Foreseeing from small pieces where a 2-RDM bound needs help: 10 electrons in 8 orbitals of ethenethiol

Ethenethiol (C₂H₄S, SMILES C=CS, with its heavy atoms numbered from the left). Bond lengths in Å: C1–C2 1.32; C2–S 1.75; S–H7 1.33. We keep 10 electrons in 8 localized RHF/def2-SVP orbitals, and freeze the other 22. Filled in the mean field: 1 = σ(C2–S), 2 = σ(S–H7), 3 = sp(S), 4 = π(C1–C2), 5 = p(S). Empty: 6 = π*(C1–C2), 7 = σ*(S–H7), 8 = σ*(C2–S).

H = Σ h_pq E_pq + ½ Σ (pq|rs)(E_pq E_rs − δ_qr E_ps), where E_pq = a_p†a_q + b_p†b_q, and a and b annihilate up and down electrons. Our bounds are for this finite model, defined by these rounded integrals, with h_pq = h_qp, (pq|rs) = (qp|rs) = (rs|pq) and all others zero. Repulsion integrals under 15 were replaced by their mean field. All energies are in millihartree.
h11 = −4291, h22 = −3974, h33 = −3869, h44 = −2827, h55 = −3647, h66 = −2626, h77 = −3171, h88 = −3386, h12 = −152, h13 = −202, h17 = −57, h18 = 163, h23 = −209, h27 = −342, h28 = 90, h37 = −76, h38 = 169, h45 = −125, h46 = 391, h56 = −137, h78 = −8
(11|11) = 644, (11|22) = 358, (11|33) = 364, (11|44) = 348, (11|55) = 399, (11|66) = 380, (11|77) = 350, (11|88) = 546, (22|22) = 643, (22|33) = 365, (22|44) = 215, (22|55) = 393, (22|66) = 225, (22|77) = 549, (22|88) = 348, (33|33) = 578, (33|44) = 196, (33|55) = 447, (33|66) = 214, (33|77) = 386, (33|88) = 380, (44|44) = 453, (44|55) = 227, (44|66) = 459, (44|77) = 209, (44|88) = 342, (55|55) = 461, (55|66) = 244, (55|77) = 380, (55|88) = 381, (66|66) = 491, (66|77) = 221, (66|88) = 376, (77|77) = 528, (77|88) = 342, (88|88) = 521
(13|13) = 18, (15|15) = 29, (16|16) = 17, (18|18) = 128, (23|23) = 18, (25|25) = 27, (27|27) = 130, (28|28) = 16, (35|35) = 76, (37|37) = 45, (38|38) = 43, (46|46) = 133, (56|56) = 18, (57|57) = 20, (58|58) = 20, (68|68) = 19, (78|78) = 16
(11|12) = 21, (11|13) = 28, (11|18) = 46, (11|27) = 60, (11|28) = −30, (11|38) = −64, (11|45) = 30, (11|46) = −101, (11|78) = −17, (22|12) = 16, (22|17) = 29, (22|18) = −62, (22|23) = 30, (22|27) = −43, (22|37) = 65, (22|46) = −24, (22|56) = 35, (22|78) = −15, (33|18) = −83, (33|27) = 85, (33|37) = −21, (33|38) = 17, (33|46) = −38, (33|56) = 51, (33|78) = 30, (44|18) = 84, (44|28) = −15, (44|38) = −31, (44|56) = −41, (55|13) = 18, (55|18) = −64, (55|23) = 18, (55|27) = 68, (55|38) = −15, (55|46) = −40, (55|56) = 43, (66|18) = 96, (66|27) = 15, (66|28) = −16, (66|38) = −34, (66|56) = −43, (77|17) = 19, (77|18) = −60, (77|27) = −51, (77|37) = 41, (77|46) = −26, (77|56) = 33, (88|18) = 54, (88|27) = 59, (88|28) = −19, (88|38) = −41, (88|45) = 22, (88|46) = −98
(13|18) = −16, (13|38) = −23, (14|16) = −15, (14|68) = −15, (15|35) = 22, (15|58) = −19, (16|68) = 17, (18|27) = −22, (18|46) = −41, (18|56) = −31, (23|27) = 16, (23|37) = 24, (25|35) = 22, (25|57) = 19, (35|36) = 18, (35|57) = 16, (35|58) = −17, (37|38) = 22, (45|46) = −24

We want to raise a lower bound on the energy E of the lowest singlet. In a large molecule, trying every condition would be too slow. Can small pieces of it, as in the method of increments, tell us which to add? The variational 2-RDM (two-electron reduced density matrix) lower bound, or bootstrap, is a semidefinite program. Its unknowns are the one- and two-body moments (expectation values), and it minimizes ⟨H⟩ under conditions that the true state meets. The moments that it finds, the minimizer, need not be those of any state. They can be taken real, and averaged over spin rotations and the changes of orbitals' signs that leave H unchanged. We start with the sum rules ⟨N⟩ = 10, ⟨E_pq N⟩ = 10⟨E_pq⟩ and ⟨S²⟩ = 0, and with ⟨O†O⟩ ≥ 0 for every O that removes two electrons (the P condition), adds two (Q) or moves one (G). At each step we try several further conditions, and keep the cheapest that gains at least two thirds as much as the best.

For orbital 1, say, α1 = a1†a1, β1 = b1†b1, α1′ = 1 − α1, n1 = E11, m1 = 2 − n1, S1 is its spin, and z1, s1 and d1 project on zero, single and double occupation. A configuration lists the number of electrons in each orbital. The upper bound comes from a truncated configuration-interaction (CI) trial state, here multireference CISD (up to two electrons moved from 22222000, 22202200 or 20222020), at −21584.340. Its main configurations, with their weights rounded down, are 22222000 94.2%, 22202200 3.2%, 20222020 0.83%, 02222002 0.61%, 12212101 0.21%, 12221101 0.18%. We build several such states with the help of full CI, which is affordable here, and pick one with a small error. Full CI also guides the search, by showing how much is left to gain. Numbers are computed in floating point unless they are called proved. Proved bounds are rounded outwards. Unproved energies and gains can be off by 1 in their last digit, as we round them so that they add up. Working uses the printed numbers, an expectation value given without working uses the unrounded moments, and a 0 may be a small number rounded.

We group each empty orbital with the filled one with which it has the largest exchange integral (pq|pq), which gives {1,8}, {2,7}, {3}, {4,6} and {5}. A piece is a few of these groups, with the other orbitals frozen at their mean-field occupations. P, Q and G are exact for two electrons or two holes, so the error starts with pairs of groups. We compare them with the lowest singlet of each such piece that has two to four empty orbitals.
piece | filled orbitals | largest integral that excites both | gap
{1,2,7,8} | σ(C2–S) and σ(S–H7) | (18|27) = −22 | 0.172
{1,4,6,8} | σ(C2–S) and π(C1–C2) | (18|46) = −41 | 0.915
{2,4,6,7} | σ(S–H7) and π(C1–C2) | none | 0.033
If these errors simply added, the whole bound's would be 1.120.

Step 1. P, Q and G give −21587.574, which leaves a gap of 3.234. We show a few of the moments, rounded, in units of 10⁻⁴. We mostly pick ones that differ a lot from the trial state's, or that a test below depends on.
moment | meaning | trial state | minimizer
m1m4 | holes in σ(C2–S) times holes in π(C1–C2) | 34 | 140
m1n7 | holes in σ(C2–S) times electrons in σ*(S–H7) | 9 | 117
m3n7 | holes in sp(S) times electrons in σ*(S–H7) | 54 | 84
m5n7 | holes in p(S) times electrons in σ*(S–H7) | 9 | 77
n7n8 | electrons in σ*(S–H7) times electrons in σ*(C2–S) | 14 | 168
E81² | a pair from σ(C2–S) to σ*(C2–S) | −1595 | −1663
E41E86 | electrons from σ(C2–S) to π(C1–C2) and from π*(C1–C2) to σ*(C2–S) | 150 | 309
Against the trial state, the minimizer changes the terms of H that move no electrons by +6.33. Among the others, it saves most on moving a pair from σ(C2–S) to σ*(C2–S) (−0.87), then two electrons from σ(C2–S) and π(C1–C2) to π*(C1–C2) and σ*(C2–S) (−0.86), then two electrons from σ(C2–S) and p(S) to π*(C1–C2) and σ*(C2–S) (−0.73).
With K = n6 + n7 + n8 electrons excited, ⟨K(K − 1)⟩/⟨K⟩ would be 1 for double excitations alone. It is 1.05 in the trial state and 1.55 in the minimizer, whose excitations come in larger bunches.

To find the numbered tests, we scan thousands of simple inequalities at the minimizer, and pick a few that it breaks, favouring short ones with a large estimated gain.

(1) An odd number of electrons in σ(S–H7), sp(S), p(S) and σ*(S–H7) leaves a net spin. With Y = m2 + m3 + m5 − n7 − 1 and T = S2 + S3 − S5 + S7, Y + 2Tz is odd, so its square is at least 1, and averaging over rotations gives 3Y² + 4T² ≥ 3.
⟨Y²⟩ = ⟨1 − m2 − m3 − m5 + 3 n7 + 2 z2 + 2 z3 + 2 z5 + 2 d7 + 2 m2m3 + 2 m2m5 − 2 m2n7 + 2 m3m5 − 2 m3n7 − 2 m5n7⟩ = 10000 − 200 − 65 − 70 + 3(246) + 2(95) + 2(27) + 2(21) + 2(117) + 2(18) + 2(21) − 2(394) + 2(7) − 2(84) − 2(77) = 9905
⟨T²⟩ = ⟨¾ s2 + ¾ s3 + ¾ s5 + ¾ s7 + 2 S2·S3 − 2 S2·S5 + 2 S2·S7 − 2 S3·S5 + 2 S3·S7 − 2 S5·S7⟩ = ¾(11) + ¾(12) + ¾(29) + ¾(13) + 2(−5) − 2(0) + 2(−2) − 2(1) + 2(0) − 2(5) = 22.75
⟨3Y² + 4T² − 3⟩ = 3(9905) + 4(22.75) − 30000 = −194, which is impossible. The trial state gives 13.7.

Erdahl's T2 condition is ⟨O†O + OO†⟩ ≥ 0 for any sum O of products of a creator followed by two annihilators. The three-body terms cancel.
(2) This tests the amplitude for moving two electrons from σ(C2–S) and π*(C1–C2) to π(C1–C2) and σ*(C2–S) with the T2 operators u = b1†a1a8, v = b1†a4a6 and w = b4†a1a6, writing (u,v) for ⟨u†v + vu†⟩.
(u,u) = ⟨α1β1′α8 + α1′β1α8′⟩ = ⟨½ m1 − z1 + ⅔ S1·S8⟩ = ½(212) − 78 + ⅔(−36) = 4
(v,v) = ⟨β1′α4α6 + β1α4′α6′⟩ = ⟨½ m4 − ¼ m1m4 + ¼ m1n6 − ¼ m4n6 + ⅓ S1·S4 + ⅓ S1·S6 + ⅓ S4·S6⟩ = ½(743) − ¼(140) + ¼(144) − ¼(1468) + ⅓(−16) + ⅓(11) + ⅓(−13) = −0.5, which is already impossible
(w,w) = ⟨α1β4′α6 + α1′β4α6′⟩ = ⟨½ m1 − ¼ m1m4 − ¼ m1n6 + ¼ m4n6 + ⅓ S1·S4 + ⅓ S1·S6 + ⅓ S4·S6⟩ = ½(212) − ¼(140) − ¼(144) + ¼(1468) + ⅓(−16) + ⅓(11) + ⅓(−13) = 396
(u,v) = ⟨a1†a8†a6a4⟩ = ⟨⅙ E14E86 − ⅙ E84E16⟩ = ⅙(19) − ⅙(19) = 0
(u,w) = ⟨−a8†b4†b1a6⟩ = ⟨−⅓ E41E86 − ⅙ E81E46⟩ = −⅓(309) − ⅙(−251) ≈ −61
(v,w) = ⟨−a4†b4†b1a1⟩ = ⟨−½ E41²⟩ = −½(86) = −43
For O = 5u + 4v + w, (O,O) = 25(4) + 16(−0.5) + 396 + 40(0) + 10(−61) + 8(−43) = −466, which is impossible. The trial state gives 334.

T1 is like T2, but for products of three annihilators. Braces limit O to some orbitals. Doublet or quartet limits O to that spin. We can ask that a few orbitals have a positive reduced density matrix, with only the electron numbers and spins that the other orbitals can complete. Its higher moments are new unknowns, shared with any other condition on those orbitals.
A condition's cost is its number of Lagrange multipliers: one for an equation or inequality, and r(r + 1)/2 for each spin block with r rows, which makes 6304 for P, Q and G. Its gain is the rise in the bound when we add it and solve again. Its gain in its piece is defined in the same way, for the piece made of its own orbitals, with the conditions kept so far that lie there.
condition | cost | gain in its piece | gain
T1 on {1,2,7,8} | 220 | 0.168 | 0.094
T1 on {2,4,6,7} | 220 | 0.001 | 0.000
quartet T2 on {1,2,7,8} | 300 | 0.168 | 0.300
quartet T2 on {1,4,6,8} | 300 | 0.833 | 0.328
quartet T2 on {2,4,6,7} | 300 | 0.001 | 0.002
density matrix of {1,4,6,8} | 902 | 0.915 | 0.810
We keep the density matrix of {1,4,6,8}, and the gap falls to 2.424.

Step 2.
moment | meaning | trial state | minimizer
z5 | p(S) empty | 6 | 19
m1n7 | holes in σ(C2–S) times electrons in σ*(S–H7) | 9 | 129
n7n8 | electrons in σ*(S–H7) times electrons in σ*(C2–S) | 14 | 165
S5·S6 | spin correlation of p(S) and π*(C1–C2) | −16 | −21
E81E65 | electrons from σ(C2–S) to σ*(C2–S) and from p(S) to π*(C1–C2) | 833 | 965
⟨K(K − 1)⟩/⟨K⟩ is 1.42, against 1.05 in the trial state.

The negative eigenvalues of the whole T1 matrix, over spin orbitals, add up to −701 in those units, with most weight on products of the orbitals 127 (8%), 468 (8%), 368 (8%) and 128 (7%). Those of T2 add up to −3300, led by 7†18 (3%), 6†27 (3%), 8†27 (3%) and 8†18 (2%).

(3) This tests the amplitude for moving an electron from π(C1–C2) to p(S) with the T2 operators u = b5†a5a6 and v = b4†a5a6.
(u,u) = ⟨α5β5′α6 + α5′β5α6′⟩ = ⟨½ m5 − z5 + ⅔ S5·S6⟩ = ½(63) − 19 + ⅔(−21) = −1.5, which is already impossible
(v,v) = ⟨β4′α5α6 + β4α5′α6′⟩ = ⟨½ m5 − ¼ m4m5 + ¼ m4n6 − ¼ m5n6 + ⅓ S4·S5 + ⅓ S4·S6 + ⅓ S5·S6⟩ = ½(63) − ¼(39) + ¼(1422) − ¼(96) + ⅓(−4) + ⅓(−19) + ⅓(−21) ≈ 339
(u,v) = ⟨b5†b4α5′ − b5†b4α6⟩ = ⟨½ m5E54 − ⅓ E54n6 − ⅙ E64E56⟩ = ½(14) − ⅓(178) − ⅙(−54) ≈ −43
For O = 8u + v, (O,O) = 64(−1.5) + 339 + 16(−43) = −445, which is impossible. The trial state gives 22.7.

(4) An odd number of electrons in π(C1–C2) and π*(C1–C2) leaves a net spin. With Y = m4 − n6 + 1 and T = S4 + 2 S5 + S6, Y + 2Tz is odd, so 3Y² + 4T² ≥ 3.
⟨Y²⟩ = ⟨1 + 3 m4 − n6 + 2 z4 + 2 d6 − 2 m4n6⟩ = 10000 + 3(725) − 779 + 2(343) + 2(358) − 2(1422) = 9954
⟨T²⟩ = ⟨¾ s4 + 3 s5 + ¾ s6 + 4 S4·S5 + 2 S4·S6 + 4 S5·S6⟩ = ¾(39) + 3(25) + ¾(63) + 4(−4) + 2(−19) + 4(−21) = 13.5
⟨3Y² + 4T² − 3⟩ = 3(9954) + 4(13.5) − 30000 = −84, which is impossible. The trial state gives 6.9.

T2′ extends T2 by letting each of its two squares add its own single annihilators, on any of the same orbitals, to O.
condition | cost | gain in its piece | gain
T1 on {1,4,6,8} | 220 | 0.000 | 0.000
T1 on {2,4,6,7} | 220 | 0.001 | 0.000
quartet T2 on {1,2,7,8} | 300 | 0.168 | 0.282
quartet T2 on {1,4,6,8} | 300 | 0.000 | 0.000
quartet T2 on {2,4,6,7} | 300 | 0.001 | 0.000
T1 on {2,3,4,6,7} | 875 | 0.009 | 0.000
quartet T2 on {2,3,4,6,7} | 1275 | 0.014 | 0.021
T2′ on {1,2,7,8} | 2928 | 0.172 | 0.367
The last addition has cut the gain of quartet T2 on {1,4,6,8} from 0.328 to 0.000. We keep quartet T2 on {1,2,7,8}, and the gap falls to 2.142.

Step 3.
moment | meaning | trial state | minimizer
z5 | p(S) empty | 6 | 19
m1n7 | holes in σ(C2–S) times electrons in σ*(S–H7) | 9 | 97
n6n7 | electrons in π*(C1–C2) times electrons in σ*(S–H7) | 16 | 123
E54n6 | an electron from π(C1–C2) to p(S), times electrons in π*(C1–C2) | 149 | 180
E81E65 | electrons from σ(C2–S) to σ*(C2–S) and from p(S) to π*(C1–C2) | 833 | 955
⟨K(K − 1)⟩/⟨K⟩ is 1.36, against 1.05 in the trial state.

(5) This tests the amplitude for moving an electron from π(C1–C2) to p(S) with the T2 operators u = b5†a5a6, v = b1†a5a7 and w = b4†a5a6.
(u,u) = ⟨α5β5′α6 + α5′β5α6′⟩ = ⟨½ m5 − z5 + ⅔ S5·S6⟩ = ½(63) − 19 + ⅔(−19) ≈ −0.2, which is already impossible
(v,v) = ⟨β1′α5α7 + β1α5′α7′⟩ = ⟨½ m5 − ¼ m1m5 + ¼ m1n7 − ¼ m5n7 + ⅓ S1·S5 + ⅓ S1·S7 + ⅓ S5·S7⟩ = ½(63) − ¼(45) + ¼(97) − ¼(68) + ⅓(1) + ⅓(0) + ⅓(3) ≈ 28.8
(w,w) = ⟨β4′α5α6 + β4α5′α6′⟩ = ⟨½ m5 − ¼ m4m5 + ¼ m4n6 − ¼ m5n6 + ⅓ S4·S5 + ⅓ S4·S6 + ⅓ S5·S6⟩ = ½(63) − ¼(37) + ¼(1426) − ¼(97) + ⅓(−4) + ⅓(−18) + ⅓(−19) ≈ 341
(u,v) = ⟨−a7†b5†b1a6⟩ = ⟨−⅓ E51E76 − ⅙ E71E56⟩ = −⅓(9) − ⅙(−1) ≈ −2.8
(u,w) = ⟨b5†b4α5′ − b5†b4α6⟩ = ⟨½ m5E54 − ⅓ E54n6 − ⅙ E64E56⟩ = ½(14) − ⅓(180) − ⅙(−57) = −43.5
(v,w) = ⟨−a7†b4†b1a6⟩ = ⟨−⅓ E41E76 − ⅙ E71E46⟩ = −⅓(18) − ⅙(−19) ≈ −2.8
For O = 8u + v + w, (O,O) = 64(−0.2) + 28.8 + 341 + 16(−2.8) + 16(−43.5) + 2(−2.8) ≈ −389, which is impossible. The trial state gives 40.

From here on, if no candidate gains much, we also try T2′ on one or two pieces of three groups, which we pick by an estimate on the whole molecule.
condition | cost | gain in its piece | gain
T1 on {1,4,6,8} | 220 | 0.000 | 0.000
density matrix of {2,4,6,7} | 902 | 0.033 | 0.049
quartet T2 on {1,2,5,7,8} | 1275 | 0.030 | 0.025
quartet T2 on {1,4,5,6,8} | 1275 | 0.062 | 0.305
T2′ on {1,2,7,8} | 2928 | 0.005 | 0.085
We keep quartet T2 on {1,4,5,6,8}, and the gap falls to 1.837.

Step 4.
moment | meaning | trial state | minimizer
m1n7 | holes in σ(C2–S) times electrons in σ*(S–H7) | 9 | 97
n6n7 | electrons in π*(C1–C2) times electrons in σ*(S–H7) | 16 | 102
n7n8 | electrons in σ*(S–H7) times electrons in σ*(C2–S) | 14 | 95
E61E84 | electrons from σ(C2–S) to π*(C1–C2) and from π(C1–C2) to σ*(C2–S) | −317 | −257
E81E65 | electrons from σ(C2–S) to σ*(C2–S) and from p(S) to π*(C1–C2) | 833 | 935
Against the trial state, the minimizer changes the terms of H that move no electrons by +4.68. Among the others, it saves most on moving two electrons from σ(C2–S) and p(S) to π*(C1–C2) and σ*(C2–S) (−0.63), then two electrons from σ(C2–S) and π(C1–C2) to π*(C1–C2) and σ*(C2–S) (−0.47), then an electron from σ(S–H7) to σ*(S–H7) (−0.40).
⟨K(K − 1)⟩/⟨K⟩ is 1.32, against 1.05 in the trial state.

The negative eigenvalues of T1 add up to −235, led by 468 (10%), 168 (9%), 277 (6%) and 178 (6%). Those of T2 add up to −1939, led by 6†27 (2%), 2†27 (2%), 7†27 (2%) and 6†46 (2%).

condition | cost | gain in its piece | gain
quartet T2 on {2,4,5,6,7} | 1275 | 0.062 | 0.012
T2′ on {1,2,7,8} | 2928 | 0.005 | 0.099
T2′ on {2,4,6,7} | 2928 | 0.033 | 0.000
quartet T2 on {1,2,4,6,7,8} | 4095 | 0.024 | 0.034
T2′ on {1,2,3,7,8} | 10455 | 0.392 | 0.543
T2′ on {1,3,4,6,8} | 10455 | 0.063 | 0.012
T2′ on {1,4,5,6,8} | 10455 | 0.082 | 0.176
We keep T2′ on {1,2,3,7,8}, and the gap falls to 1.294.

Step 5.
moment | meaning | trial state | minimizer
m3n6 | holes in sp(S) times electrons in π*(C1–C2) | 4 | 50
m4n7 | holes in π(C1–C2) times electrons in σ*(S–H7) | 15 | 64
n6n7 | electrons in π*(C1–C2) times electrons in σ*(S–H7) | 16 | 94
E61E84 | electrons from σ(C2–S) to π*(C1–C2) and from π(C1–C2) to σ*(C2–S) | −317 | −257
E81E65 | electrons from σ(C2–S) to σ*(C2–S) and from p(S) to π*(C1–C2) | 833 | 925
⟨K(K − 1)⟩/⟨K⟩ is 1.24, against 1.05 in the trial state.

condition | cost | gain in its piece | gain
T1 on {1,4,5,6,8} | 875 | 0.011 | 0.115
T2′ on {2,4,6,7} | 2928 | 0.033 | 0.001
T2′ on {1,3,4,6,8} | 10455 | 0.063 | 0.011
T2′ on {1,4,5,6,8} | 10455 | 0.082 | 0.230
T2′ on {1,2,4,6,7,8} | 30201 | 0.202 | 0.045
The last addition has raised the gain of T2′ on {1,4,5,6,8} from 0.176 to 0.230. We keep T2′ on {1,4,5,6,8}, and the gap falls to 1.064.

In one more step we solve with 9 conditions, but the one that we would keep narrows the gap by only 3%. We stop without it.

At four of the five steps, a condition with the largest gain in its piece also gained most in the whole. These five additions cost 23387. Leaving out each addition in turn would lose 0.040, 0.000, 0.000, 0.597 and 0.230. So quartet T2 on {1,4,5,6,8}, for one, could now be dropped. For comparison, P, Q and G would leave 1.549 with all of T1 at a cost of 15792, or 0.311 with all of T2′ at a cost of 164856.

For the conditions that we kept, the Lagrange multipliers write H as a constant plus terms with nonnegative expectation values (a sum-of-squares certificate, too long to print). Rounding them and the trial state, checking in exact arithmetic and rounding the result outwards proves −21585.404 ≤ E ≤ −21584.339.
Evaluating the certificate in the trial state shows where the remaining gap is, rounded so as to add up: 0.048 in P, 0.146 in Q, 0.473 in G, 0.058 in the density matrix of {1,4,6,8}, 0.006 in quartet T2 on {1,4,5,6,8}, 0.182 in T2′ on {1,2,3,7,8} and 0.151 in T2′ on {1,4,5,6,8}. The other condition has under 0.001. Full CI gives −21584.553, so 0.213 of the gap is the trial state's own error.